Bosons with frustrated hopping on the maple-leaf lattice at filling 2/3

Each site of the infinite maple-leaf lattice (the 3.3.3.3.6 tiling, whose bonds form disjoint hexagons, disjoint triangles and dimers) holds any number of bosons, n = b†b. A site has 2 hexagon bonds, 2 triangle bonds and 1 dimer bond.
H = Σ_hexagon K_ij + 2 Σ_triangle K_ij + 3 Σ_dimer K_ij + Σ u_i, with K_ij = b_i†b_j + h.c. and u = 50n(n − 1).
Bound e, the lowest energy per site at mean density ⟨n⟩ = 2/3.

Bounds and percentage ranges are rounded outwards (lower ends down, upper ends up), and the tail's coefficients down. Gaps and other percentages come from the printed numbers.

Anderson's bound writes H as a sum of overlapping cluster Hamiltonians h, each at least its lowest level. A chemical potential handles the density: replacing u by v = u − 5.86n shifts e by −293/75. Each h conserves N = Σ n, so small N can be diagonalized (levels at or near the minimum are rounded down, to certified floors). For the tail of large N, h is bounded by a sum of one-site floors, since ±K_ij ≤ n_i + n_j.
A hexagon bond has h = K₁₂ + (1/9)(v₁ + v₂). On |0, 2⟩, |1, 1⟩, |2, 0⟩ it is [2207/225, √2, 0; √2, −293/225, √2; 0, √2, 2207/225]. For N = 0…2 the lowest levels are 0, −1.6512, −1.6513. For whole n the floor is (50/9)n² − 7.2067n ≥ 9n − 10.652 on each end, so h ≥ 9N − 21.304, which is at least 5.696 from N = 3 on.
A triangle bond has 2 times the h of a hexagon bond.
A dimer bond has 3 times the h of a hexagon bond.
So e ≥ 293/75 − 1.6513 − 3.3026 + 1/2 × (−4.9539) ≥ −3.525.

For the star of bonds around a site, let h be 0.52u − 1.64n at the centre, plus the mean of 0.05u − 0.28n + K over its 2 hexagon neighbours, plus the mean of 0.22u − 0.6n + 2K over its 2 triangle neighbours, plus 0.21u − 0.49n + 1.5K for its dimer neighbour. For N = 0…8 the lowest levels are 0, −3.278, −4.219, −4.694, −4.9011, −4.836, −4.034, −1.796, 0.73. For whole n the floor is 26n² − 32.14n ≥ 5n − 11.14 on the centre, 1.25n² − 1.89n ≥ 5n − 9.42 on each of 2 tips, 5.5n² − 6.8n ≥ 5n − 6.3 on each of 2 tips and 10.5n² − 12.49n ≥ 5n − 6.99 on one tip, so h ≥ 5N − 49.57, which is at least −4.57 from N = 9 on. The stars add up to H with u replaced by u − 3.01n, so e ≥ 301/150 − 4.9011 ≥ −2.895.

Trial states bound e from above. The best Gutzwiller product of one-site states that was found has probabilities P(0), P(1), … ≈ 0.336, 0.663, 0.001, <0.001, … with |⟨b⟩| = 0.50 on 4 of 12 sites, and 0.349, 0.650, 0.001, <0.001, … with |⟨b⟩| = 0.51 on 4 of 12 sites, and 0.317, 0.683, <0.001, … with |⟨b⟩| = 0.49 on 4 of 12 sites; its phases are optimized over a 12-site cell. From its unrounded amplitudes, on-site energy 0.062 and hopping −1.076 give e ≤ −1.014. Products of clusters of 2 sites, holding all the dimer bonds, give −1.205. Those of 3 and 2 sites, holding 1/6 of the hexagon bonds, 1/6 of the triangle bonds and 5/6 of the dimer bonds, give −1.182. Those of 4 sites, holding 1/4 of the hexagon bonds, 1/4 of the triangle bonds and all the dimer bonds, give −1.260.

In the table, a cluster's bonds first have equal weights within a class, each with its share of its ends. Then each u, n and bond gets its own weight. The chemical potential is optimized for every entry. Sectors up to the listed N (lower for a row's smaller clusters) are certified one by one. A star's rim is the bonds among its tips. Reweighting the stars with their rims stalled short of its optimum. Gaps from the reweighted bounds to −1.260 are relative to T = 1.35, the size of the hopping energy in the cluster product.
clusters | sites | N ≤ | states in the largest sector | e ≥ (equal) | e ≥ (reweighted) | gap | seconds
bonds | 2, 2, 2 | 24 | 25 | −3.524 | −3.524 | 168% | 0.5
pairs of adjacent bonds of one class + dimer bonds | 3, 3, 2 | 5 | 21 | −3.502 | −3.500 | 166% | 0.2
triangles | 3, 3 | 5 | 21 | −2.168 | −1.686 | 32% | 0.3
two triangles on one bond | 4, 4 | 7 | 120 | −1.864 | −1.565 | 23% | 1
stars | 6 | 9 | 2002 | −2.880 | −2.879 | 120% | 7
stars with their rims | 6 | 9 | 2002 | −1.789 | −1.513 | 19% | 17

Once averaged over the lattice's symmetries, a state has the same ⟨n⟩, ⟨u⟩ and ⟨K⟩ throughout each class, and reweighting exploits that. The optimum of the equally weighted stars with their rims has these uncertified averages:
part | averages | its share of the class's u or K when reweighting stalled
α: 1 site of degree 5 | ⟨n⟩ = 0.81, ⟨u⟩ = 0.04 | 0.31
β: 1 site of degree 2 | ⟨n⟩ = 0.78, ⟨u⟩ = 0.01 | 0.04
γ: 1 site of degree 3 | ⟨n⟩ = 0.57, ⟨u⟩ = 0.23 | 0.21
δ: 1 site of degree 3 | ⟨n⟩ = 0.42, ⟨u⟩ = 0.22 | 0.19
ε: 1 site of degree 3 | ⟨n⟩ = 0.78, ⟨u⟩ = 0.16 | 0.11
ζ: 1 site of degree 2 | ⟨n⟩ = 0.64, ⟨u⟩ = 0.19 | 0.14
1 hexagon bond α–β | ⟨K⟩ = 0.39 | 0.23
1 triangle bond α–γ | ⟨K⟩ = −0.09 | 0.36
1 dimer bond α–δ | ⟨K⟩ = −0.72 | 0.59
1 triangle bond α–ε | ⟨K⟩ = −0.02 | 0.36
1 hexagon bond α–ζ | ⟨K⟩ = −0.04 | 0.40
1 triangle bond β–δ | ⟨K⟩ = −0.75 | 0.13
1 triangle bond γ–ε | ⟨K⟩ = −0.70 | 0.15
1 dimer bond γ–ζ | ⟨K⟩ = −0.88 | 0.41
1 hexagon bond δ–ε | ⟨K⟩ = −0.19 | 0.37
When reweighting stalled, ⟨u⟩ = 0.14 on sites, ⟨K⟩ = −0.01 on hexagon bonds, ⟨K⟩ = −0.32 on triangle bonds and ⟨K⟩ = −0.67 on dimer bonds. Leaving the weights of n, of u or of the bonds unoptimized gives −1.600, −1.515 or −1.727. With all weights free, also making equivalent sites agree on every P(n) up to n = 4 gives −1.511. Thus −1.511 ≤ e ≤ −1.260, and the Gutzwiller bound is too high by 18% to 37% of T.

With the hopping scaled by s, using reweighted stars with their rims:
s | e ≥ | Gutzwiller e ≤ | its largest |⟨b⟩|
1/4 | −0.349 | −0.242 | 0.48
1/2 | −0.718 | −0.492 | 0.49
3/4 | −1.107 | −0.749 | 0.50
5/4 | −1.933 | −1.287 | 0.52
3/2 | −2.384 | −1.569 | 0.52
2 | −3.455 (limited by the tail) | −2.158 | 0.54
As e is concave in s, the true hopping energy at s = 1 is at least (−3.455 + 1.26)/1 = −2.195 and at most (−1.26 + 0.349)/0.75 < −1.214.